Certifying the spin gap of a sawtooth ring of 4 triangles in the attractive Hubbard model

The eight sites have one orbital each, and the 12 bonds are 1–2–3–4, 1–4, 1–5, 1–6, 2–5, 2–7, 3–7, 3–8, 4–6 and 4–8. The Hamiltonian is H = −t Σ hᵢⱼ + U Σ nᵢ↑nᵢ↓, where hᵢⱼ = Σσ (c†ᵢσ cⱼσ + h.c.) hops along a bond. Here t = 1 and U = −2, so energies are in units of t.

For eight electrons in this finite lattice model, E(S) is the lowest energy with total spin S. Which spin lies lowest, and by how much?

Bounds are rounded outwards (lower ones down, upper ones up). Gaps and percentages come from the rounded numbers.

The one-electron levels are −3.236, −1.414 (twice), 0, 1.236, 1.414 (twice) and 2, so eight free electrons close a shell below a gap of 1.236. Site by site, the frontier orbitals are (0, 0, 0, 0, 0.50, −0.50, −0.50, 0.50) at 0 and (0.26, 0.26, 0.26, 0.26, −0.43, −0.43, −0.43, −0.43) at 1.236. Lieb's theorem for attraction gives a singlet ground state, but not the size of the gap. The table has the first four of the five possible spins.

S | multiplets | free electrons | E(S) ≤ (numerical eigenvector)
0 | 1,764 | −12.13 | −16.698
1 | 2,352 | −10.89 | −14.955
2 | 720 | −8.06 | −11.411
3 | 63 | −5.24 | −6.966

The trial states suggest Δ = E(1) − E(0) ≈ 1.743, but a positive lower bound on Δ needs a lower bound on E(1) above −16.698. We minimize ⟨H⟩ over moments for which ⟨A†B⟩ is a positive semidefinite matrix, and verify the dual solution in interval arithmetic. The sector enters as ⟨A†Z⟩ = 0 for Z = Σnᵢ − 8 and the total Sᶻ − S and S⁺, which annihilate a multiplet's top state. Moments are averaged over the eight permutations of the sites that preserve H. Rung 0 draws A and B from 1, cᵢσ, nᵢ, nᵢ↑nᵢ↓, cᵢ↑cᵢ↓ and the spins Sᵢ, and each later rung adds a family, all together with adjoints, spin-rotated images and i ↔ j.

rung | added | moments | seconds | E(0) ≥ | E(1) ≥ | Δ ≥ | Δ ≤
0 | – | 42 and 72 | 0.09 | −20.129 | −16.893 | −0.195 | 5.174
1 | nᵢ↓cᵢ↑ on the 8 sites | 56 and 100 | 0.1 | −17.021 | −15.383 | 1.315 | 2.066
2 | c†ⱼ↓cᵢ↑cᵢ↓ on the 12 bonds | 128 and 241 | 0.2 | −16.953 | −15.252 | 1.446 | 1.998
3 | nᵢcⱼ↑ on the 12 bonds | 234 and 449 | 0.4 | −16.784 | −15.093 | 1.605 | 1.829
4 | c†c and cc on all 28 pairs (the D, Q and G conditions) | 359 and 782 | 1.7 | −16.752 | −15.021 | 1.677 | 1.797
5 | c†ₖ↓cᵢ↑cᵢ↓ on the 14 pairs i, k two bonds apart | 503 and 1071 | 3.4 | −16.725 | −15.005 | 1.693 | 1.770
6 | nᵢcₖ↑ on the 14 pairs i, k two bonds apart | 603 and 1276 | 7.0 | −16.720 | −14.993 | 1.705 | 1.765
7 | Sᶻᵢcⱼ↑ + S⁻ᵢcⱼ↓ on the 12 bonds | 802 and 1708 | 8.2 | −16.714 | −14.984 | 1.714 | 1.759

Rung 1 is the first to prove Δ > 0, and the last bracket is 2.6% as wide as the expected gap. For the other spins, rung 0 without the condition on S⁺ gives E(S) ≥ −12.065 for all S ≥ 2. So the ground state is a singlet, and these bounds put every other spin at least 1.714 higher. Here the sectors are small enough for verified Cholesky factorizations of H − E. With the numerical eigenvectors they give −16.6988 ≤ E(0) ≤ −16.6987 and −14.9557 ≤ E(1) ≤ −14.9556, so 1.7430 ≤ Δ ≤ 1.7432. The differences of each rung's two lower bounds, 1.638, 1.701, 1.691, 1.731, 1.720, 1.727 and 1.730 from rung 1 on, are only estimates. At rung 7, a rotation-invariant mixture with only ⟨S²⟩ ≥ 2 has 802 moments and gives E(1) ≥ −15.657, a loss of 0.673. Keeping Sᶻ = 1 but dropping the condition on S⁺ gives −14.984, with no loss at these digits.

Some uncertified moments at rung 7, beside the symmetry-averaged trial states', are:

moment | S = 0, optimum | S = 0, trial | S = 1, optimum | S = 1, trial
⟨Sᶻ₁⟩ | 0.000 | 0.000 | 0.077 | 0.075
⟨Sᶻ₅⟩ | 0.000 | 0.000 | 0.173 | 0.175
⟨h₁₂⟩ | 0.690 | 0.688 | 0.818 | 0.824
⟨h₁₅⟩ | 1.106 | 1.109 | 0.896 | 0.899
electrons per orbital at 0.000 | 1.895 | 1.907 | 1.052 | 1.040
electrons per orbital at 1.236 | 0.089 | 0.082 | 0.934 | 0.962
electrons per orbital at 1.414 | 0.058 | 0.056 | 0.077 | 0.061
electrons per orbital at 2.000 | 0.018 | 0.016 | 0.023 | 0.020

For other values of U the first rungs give these lower bounds on Δ.

U | E(0) ≤ | E(1) ≤ | difference | rung 1 | rung 2 | rung 3 | rung 4 | rung 5 | rung 6 | rung 7
−8 | −35.610 | −30.541 | 5.069 | 3.600 | 3.974 | 4.466 | 4.547 | 4.583 | 4.640 | 4.707
1 | −10.208 | −9.180 | 1.028 | 0.884 | 0.921 | 0.966 | 1.009 | 1.015 | 1.017 | 1.021
2 | −8.517 | −7.674 | 0.843 | 0.372 | 0.456 | 0.599 | 0.744 | 0.762 | 0.769 | 0.803
4 | −5.800 | −5.281 | 0.519 | −0.569 | −0.489 | −0.163 | 0.093 | 0.123 | 0.138 | 0.325
8 | −2.990 | −2.823 | 0.167 | −1.249 | −1.186 | −0.771 | −0.553 | −0.526 | −0.511 | −0.169
16 | −1.492 | −1.421 | 0.071 | −0.912 | −0.882 | −0.579 | −0.441 | −0.422 | −0.410 | −0.132